Testing the harmonic approximation for a hindered plane rotor

(a) A plane rotor has H = −d²/dθ² + V with V = −(1/2) cos θ − (1/2) cos 2θ − (1/4) cos 3θ, on 2π-periodic functions and in units of its rotational constant. E₀ is its lowest energy. Let C be the estimate of E₀ from the harmonic approximation at the minimum of V. Prove or refute the claim E₀ ≥ C.
(b) As in (a), with V = −(1/2) cos θ − 2 cos 2θ − (1/4) cos 3θ.
(c) As in (a), with V = −(1/2) cos θ − 9 cos 2θ − (1/4) cos 3θ.

Bounds are rounded outwards (lower ones down, upper ones up), and in the proof C is rounded towards E₀. Gaps and percentages come from the rounded numbers as printed.

(a) The ground state has no node, so work among states even in θ. With c = cos θ ∈ [−1, 1], V = −c³ − c² + c/4 + 1/2.

V is least at θ = 0, where V ≈ −5/4 + (19/8)θ², a 1-dimensional oscillator. So C = −5/4 + √(19/8) = √38/4 − 5/4 > 0.291.

Take ψ = 1 + c, so that ψ′ = −sin θ. Averaging over the normalized measure, ⟨cⁿ⁺²⟩/⟨cⁿ⟩ = (n + 1)/(n + 2) and odd moments vanish, so ⟨c²⟩ = 1/2 and ⟨c⁴⟩ = 3/8. Then
  norm = ⟨c² + 2c + 1⟩ = 1/2 + 1 = 3/2
  kinetic = ⟨−c² + 1⟩ = −1/2 + 1 = 1/2
  potential = ⟨−c⁵ − 3c⁴ − 11c³/4 + 5c/4 + 1/2⟩ = −9/8 + 1/2 = −5/8
and E₀ ≤ (1/2 − 5/8)/(3/2) = −1/12 < −0.083. That is less than C, so the claim is false.

A valid lower bound. For real W(θ), integrating ‖ψ′ + Wψ‖² by parts gives H = A†A + U, with A = d/dθ + W and U = V + W′ − W². As A†A ≥ 0, E₀ ≥ inf U, and a number lies under U if the difference can be written with no negative term. With W = (kc² + bc + a) sin θ, U = k²c⁶ + 2bkc⁵ + (2ak + b² − k²)c⁴ + (2ab − 2bk + 3k − 1)c³ + (a² − 2ak − b² + 2b − 1)c² + (−2ab + a − 2k + 1/4)c − a² − b + 1/2, and inf U is largest near a = 0.532, b = 0.380 and k = 0.125. For W = (3c²/25 + 2c/5 + 13/25) sin θ,
  W′ = 9c³/25 + 4c²/5 + 7c/25 − 2/5 and W² = −9c⁶/625 − 12c⁵/125 − 169c⁴/625 − 8c³/25 + 9c²/625 + 52c/125 + 169/625
  U = 9c⁶/625 + 12c⁵/125 + 169c⁴/625 − 8c³/25 − 134c²/625 + 57c/500 − 213/1250
  U + 6/25 = (c + 1/2)²[(c − 5/6)²[(9/625)(c + 11/3)² + 197/1250] + (4337/315000 − 17c/1250)] + (507/70000)(c − 11/13)² ≥ 0
so E₀ ≥ −6/25 = −0.24.

So −0.240 ≤ E₀ ≤ −0.083, a gap of 15% of the zero-point energy (1.05). Numerically (uncertified) E₀ ≈ −0.2024. On the same scale the lower bound misses it by 3.6%, and the upper by 11%. C ≈ 0.2911 lies above the numerical E₀ by 47% of that scale.

(b) With c = cos θ ∈ [−1, 1], V = −c³ − 4c² + c/4 + 2.

V is least at θ = 0, where V ≈ −11/4 + (43/8)θ², a 1-dimensional oscillator. So C = −11/4 + √(43/8) = √86/4 − 11/4 > −0.432.

Take ψ = 1 + 2c + 2c², so that ψ′ = (−4c − 2) sin θ. Averaging over the normalized measure, ⟨cⁿ⁺²⟩/⟨cⁿ⟩ = (n + 1)/(n + 2) and odd moments vanish, so ⟨c²⟩ = 1/2, ⟨c⁴⟩ = 3/8 and ⟨c⁶⟩ = 5/16. Then
  norm = ⟨4c⁴ + 8c³ + 8c² + 4c + 1⟩ = 3/2 + 4 + 1 = 13/2
  kinetic = ⟨−16c⁴ − 16c³ + 12c² + 16c + 4⟩ = −6 + 6 + 4 = 4
  potential = ⟨−4c⁷ − 24c⁶ − 39c⁵ − 26c⁴ + c³ + 13c² + 33c/4 + 2⟩ = −15/2 − 39/4 + 13/2 + 2 = −35/4
and E₀ ≤ (4 − 35/4)/(13/2) = −19/26 < −0.730. That is less than C, so the claim is false.

A valid lower bound. With W = (kc² + bc + a) sin θ, U = k²c⁶ + 2bkc⁵ + (2ak + b² − k²)c⁴ + (2ab − 2bk + 3k − 1)c³ + (a² − 2ak − b² + 2b − 4)c² + (−2ab + a − 2k + 1/4)c − a² − b + 2, and inf U is largest near a = 1.10, b = 1.27 and k = −0.447. For W = (−9c²/20 + 51c/40 + 11/10) sin θ,
  W′ = −27c³/20 + 51c²/20 + 2c − 51/40 and W² = −81c⁶/400 + 459c⁵/400 − 693c⁴/1600 − 1581c³/400 − 919c²/1600 + 561c/200 + 121/100
  U = 81c⁶/400 − 459c⁵/400 + 693c⁴/1600 + 641c³/400 − 1401c²/1600 − 111c/200 − 97/200
  U + 33/40 = (1 − c)[(c + 5/6)²[(c − 2/3)²(75627/78800 − 81c/400) + (2079/39400)(c − 505/462)²] + (8/1925)(c + 1/32)²] ≥ 0
so E₀ ≥ −33/40 = −0.825.

So −0.825 ≤ E₀ ≤ −0.730, a gap of 4.9% of the zero-point energy (1.95). Numerically (uncertified) E₀ ≈ −0.7996. On the same scale the lower bound misses it by 1.3%, and the upper by 3.6%. C ≈ −0.4316 lies above the numerical E₀ by 19% of that scale.

(c) With c = cos θ ∈ [−1, 1], V = −c³ − 18c² + c/4 + 9.

V is least at θ = 0, where V ≈ −39/4 + (155/8)θ², a 1-dimensional oscillator. So C = −39/4 + √(155/8) = √310/4 − 39/4 > −5.349.

Take ψ = 1 − 34c² − 46c³, so that ψ′ = (138c² + 68c) sin θ. Averaging over the normalized measure, ⟨cⁿ⁺²⟩/⟨cⁿ⟩ = (n + 1)/(n + 2) and odd moments vanish, so ⟨c²⟩ = 1/2, ⟨c⁴⟩ = 3/8, ⟨c⁶⟩ = 5/16 and ⟨c⁸⟩ = 35/128. Then
  norm = ⟨2116c⁶ + 3128c⁵ + 1156c⁴ − 92c³ − 68c² + 1⟩ = 2645/4 + 867/2 − 34 + 1 = 4247/4
  kinetic = ⟨−19044c⁶ − 18768c⁵ + 14420c⁴ + 18768c³ + 4624c²⟩ = −23805/4 + 10815/2 + 2312 = 7073/4
  potential = ⟨−2116c⁹ − 41216c⁸ − 56931c⁷ − 890c⁶ + 30165c⁵ + 11605c⁴ − 846c³ − 630c² + c/4 + 9⟩ = −11270 − 2225/8 + 34815/8 − 315 + 9 = −30009/4
and E₀ ≤ (7073/4 − 30009/4)/(4247/4) = −22936/4247 < −5.400. That is less than C, so the claim is false.

A valid lower bound. With W = ac sin θ, U = a²c⁴ − c³ + (−a² + 2a − 18)c² + c/4 + 9 − a, and inf U is largest near a = 3.86. For W = (11c/3) sin θ,
  W′ = 22c²/3 − 11/3 and W² = 121c²/9 − 121c⁴/9
  U = 121c⁴/9 − c³ − 217c²/9 + c/4 + 16/3
  U + 31/5 = 121c⁴/9 − c³ − 217c²/9 + c/4 + 173/15 = (121/9)(c² − 9c/242 − 7/8)² + (1 − c)(437c/726 + 3563/2904) + 4531/348480 ≥ 0
so E₀ ≥ −31/5 = −6.2.

So −6.200 ≤ E₀ ≤ −5.400, a gap of 19% of the zero-point energy (4.12). Numerically (uncertified) E₀ ≈ −5.6317. On the same scale the lower bound misses it by 14%, and the upper by 5.6%. C ≈ −5.3483 lies above the numerical E₀ by 6.9% of that scale.